Free energy of a mixed-spin Heisenberg cluster on an open chain of 5

Quantum spins a, c, e of size 2 and b, d of size 3/2 have H = ΣJ S·S′ = a·b + c·d + 3 (b·c + d·e). With ħ and Boltzmann's constant 1, bound F = −T ln Z at T = 5.

Bounds are rounded outwards (lower ones down, upper ones up), and the gaps between them come from the printed numbers.

There are 5³ × 4² = 2000 states. With X = S(S + 1) = 6 and 15/4, the means mₙ of Hⁿ over them are m₁ = 0, m₂ = ΣJ²XX′/3 = (2×(15/4)×6 + 2×9×(15/4)×6)/3 = 150 and, with no triangles, m₃ = −ΣJ³XX′/6 = −(2×(15/4)×6 + 2×27×(15/4)×6)/6 = −210. Exact integer traces give the next ones as 215259/4, −962175/4, 417668055/16, −3651965877/16.

Adding angular momenta, a·b ≥ −9/2, 3 b·c ≥ −27/2, c·d ≥ −9/2 and 3 d·e ≥ −27/2, so H ≥ −36. Parallel spins give the ceiling 24.

Z/2000 is the mean over the spectrum of φ(x) = exp(−(1/5)x), whose derivatives alternate in sign. A Gauss, Radau or Lobatto rule replaces the spectrum by a few weighted nodes with the same first K moments. It fixes none, one or both of those two ends as nodes, and the others are the roots of an orthogonal polynomial. By Hermite's remainder it overestimates Z if it has a node at −36, and otherwise underestimates it.
K = 2: Radau gives (25/241) φ(−36) + (216/241) φ(25/6) ≈ 138.945 + 0.390, so F ≥ −62.689.
   Radau gives (96/121) φ(−25/4) + (25/121) φ(24) ≈ 2.769 + 0.002, so F ≤ −43.100.
K = 3: Lobatto gives (383/8038) φ(−36) + 0.8061 φ(−265/119) + (913/6242) φ(24) ≈ 63.82 + 1.26 + 0.001, so F ≥ −58.883.
   Gauss, from the roots of 5x² + 7x − 750, gives 0.4714692 φ(−12.96744) + 0.5285 φ(11.57) ≈ 6.307 + 0.052, so F ≤ −47.253.
K = 4: Radau, from the roots of 36520x² − 197038x − 4443975, gives 0.0206891 φ(−36) + 0.5732 φ(−8.659) + 0.4061 φ(14.05) ≈ 27.712 + 3.239 + 0.024, so F ≥ −55.171.
   Radau, from the roots of 15320x² + 186892x − 1263975, gives 0.296411 φ(−17.0408) + 0.61775 φ(4.8416) + 0.08584 φ(24) ≈ 8.9545 + 0.2346 + 0.0007, so F ≤ −49.094.
K = 5: Lobatto, from the roots of x² + 5.515x − 97.39, gives 0.010756 φ(−36) + 0.39782 φ(−13.004) + 0.5229 φ(7.489) + 0.06850 φ(24) ≈ 14.407 + 5.360 + 0.117 + 0.001, so F ≥ −52.955.
   Gauss, from the roots of x³ + 4.3101x² − 352.73x − 436.52, gives 0.176330 φ(−20.4872) + 0.5756 φ(−1.224) + 0.2481 φ(17.40) ≈ 10.613 + 0.735 + 0.008, so F ≤ −50.153.
K = 6: Radau, from the roots of x³ − 3.2628x² − 311.87x + 485.00, gives 0.005474 φ(−36) + 0.25580 φ(−16.895) + 0.5408 φ(1.542) + 0.1979 φ(18.62) ≈ 7.332 + 7.506 + 0.397 + 0.005, so F ≥ −51.625.
   Radau, from the roots of x³ + 16.669805x² − 201.95234x − 1456.2524, gives 0.1152751 φ(−22.7353) + 0.4813214 φ(−5.52589) + 0.3546835 φ(11.5914) + 0.04872003 φ(24) ≈ 10.877 + 1.453 + 0.035 + 0.0004, so F ≤ −50.579.

Twenty traces took 1 s. Gaps are relative to −T ln 2000 − F, which is 12.9 at the last row's midpoint, and some odd K are skipped.
K | F ≥ | F ≤ | gap
6 | −51.625 | −50.579 | 8.1%
7 | −51.140 | −50.780 | 2.8%
8 | −50.950 | −50.845 | 0.81%
9 | −50.899 | −50.869 | 0.23%
10 | −50.8830 | −50.8758 | 0.056%
12 | −50.87823 | −50.87787 | 0.0028%
14 | −50.877981 | −50.877969 | 9.3×10⁻⁵%
For the lower bound at K = 6, the floor −30.93 from a certified diagonalization gives −51.225.

Lieb's coherent-state bounds put Z/2000 between those of classical spins of lengths S and S + 1. On this tree they are products of sinh(u)/u over bonds, where u is |J|/T times the two lengths. The shorter spins have u = 3/5 (×2), 9/5 (×2) and the longer ones 3/2 (×2), 9/2 (×2), so −64.54 ≤ F ≤ −43.51.

The susceptibility has χT = tr M²e^(−H/T)/Z, with M = ΣSᶻ. The same rules bound that trace, on the spectrum weighted by M², and it is divided by the opposite bound on Z. The mean of M² over all states is ΣX/3 = 17/2, that of M²H is (2/9)ΣJXX′ = 40, and higher powers of H give 2765/2, 27377/2, 4035113/8, 45182987/8. With K = 12:
T | F ≥ | F ≤ | χT ≥ | χT ≤
20 | −155.784 | −155.783 | 6.680 | 6.681
10 | −83.308 | −83.307 | 5.334 | 5.335
5 | −50.879 | −50.877 | 3.937 | 3.939
5/2 | −38.26 | −38.17 | 3.19 | 3.48
5/4 | −35.23 | −33.52 | 0.81 | 16.78